Local energies of the spin-1 XXZ chain with single-ion anisotropy and a field along x

Each site n ∈ ℤ has a spin Sₙ of length 1 (ħ = 1), and

H = Σₙ [SˣₙSˣₙ₊₁ + SʸₙSʸₙ₊₁ + 1.5 SᶻₙSᶻₙ₊₁ + 0.5 (Sᶻₙ)² − Sˣₙ].

Bound the ground-state energy per site, e, by Barta's inequality with Jastrow functions.

Bounds are rounded outwards (lower ones down, upper ones up), but values after ≈ are rounded to the nearest. Gaps come from the printed bounds.

No pattern of turns by π about z, repeating every one or two sites, makes all off-diagonal elements negative. So replace each by minus its size, which gives an energy e′ ≤ e. The gaps below include e − e′. The ground state is then nonnegative, so for any ψ > 0, e′ is an average of the local energy Hψ/ψ per site over configurations, and at least its minimum. For spins of length s and z component m, put ψ = φ Π √binomial(2s, s + m). A step from m to m ± 1 then contributes s ∓ m in place of a square root. In patterns, +, 0 and − are m = 1, 0 and −1.

For φ = 1 the local energy is 1 on the repeated pattern +, −2 on 0, −1.75 on +0, −4 on +−, −2.5 on +0− and −2.875 on +0+−, and a search of all patterns finds nothing lower than −4.

For φ = Πₙ u^((Sᶻₙ)²), lowering Sᶻₙ and raising Sᶻₙ₊₁ multiplies φ by u^(−2Sᶻₙ + 2Sᶻₙ₊₁ + 2); lowering Sᶻₙ, by u^(−2Sᶻₙ + 1) (with the values before the move).

pattern | local energy | at u = 9/7
+ | 2 − u⁻¹ | 1.2222
0 | −u − u² | −2.9388
+0 | −0.75 − 0.5(u⁻¹ + u) | −1.7817
+− | −1 − 2u⁻² − u⁻¹ | −2.9877
+0+− | −0.875 − u⁻² − 0.75u⁻¹ − 0.25u | −2.3847

Each piece of the local energy depends on at most two consecutive spins, so a configuration is a path through overlapping words, and the lowest is a cycle. The table shows a few, including the lowest from a search of them all, the pattern +−, so e ≥ −242/81 ≈ −2.9877.

For φ = Πₙ u^((Sᶻₙ)²) v^(SᶻₙSᶻₙ₊₁), lowering Sᶻₙ and raising Sᶻₙ₊₁ multiplies φ by u^(−2Sᶻₙ + 2Sᶻₙ₊₁ + 2) v^(−Sᶻₙ₋₁ + Sᶻₙ − Sᶻₙ₊₁ + Sᶻₙ₊₂ − 1); lowering Sᶻₙ, by u^(−2Sᶻₙ + 1) v^(−Sᶻₙ₋₁ − Sᶻₙ₊₁).

pattern | local energy | at u = 15/16, v = 11/16
+ | 2 − u⁻¹v⁻² | −0.2567
0 | −u − u²v⁻¹ | −2.2159
+0 | 0.25 − 0.5u⁻¹ − v − 0.25(uv⁻² + uv²) | −1.5775
+− | −1 − 2u⁻²v³ − u⁻¹v² | −2.24361
++−− | 0.5 − u⁻²v⁻¹ − u⁻¹ | −2.2216

With words of four spins, the search finds no cycle below the pattern +−, so e ≥ −2.2437.

A matrix-product state of bond dimension 32 gives e ≤ −1.381. Each row below optimizes one factor for every product of z components of its type and of even degree. The factors printed above were simplified, so a row of the same type can do better. A gap is the distance to −1.381 as a fraction of that bound's depth below the infinite-temperature energy of 1/3.

products | factors | e ≥ | gap | some lowest patterns | time
one site | 1 | −2.968 | 93% | 0, +− | 0.01 s
pairs, distance ≤ 1 | 2 | −2.226 | 49% | 0, +−, ++−− | 0.03 s
pairs, distance ≤ 2 | 3 | −2.197 | 48% | 0, +−, ++−− | 0.02 s
pairs, distance ≤ 3 | 4 | −2.126 | 43% | +, 0, +− | 0.08 s
pairs, distance ≤ 4 | 5 | −2.126 | 43% | +, 0, +− | 0.6 s
degree ≤ 4, distance ≤ 2 | 8 | −2.139 | 44% | 0, +−, ++−− | 0.04 s
degree ≤ 4, distance ≤ 3 | 17 | −2.074 | 40% | 0, +−, +000− | 0.3 s

So local energies and that state give −2.074 ≤ e ≤ −1.381. The lower bound comes from the optimized factors of the row “degree ≤ 4, distance ≤ 3”, by a separate certificate that is not printed. For comparison, locally translation-invariant density matrices on four spins give e ≥ −1.437 (0.09 s), a gap of 0.056, which is 12 times narrower than the 0.693 of local energies. Altogether, with those density matrices, −1.437 ≤ e ≤ −1.381.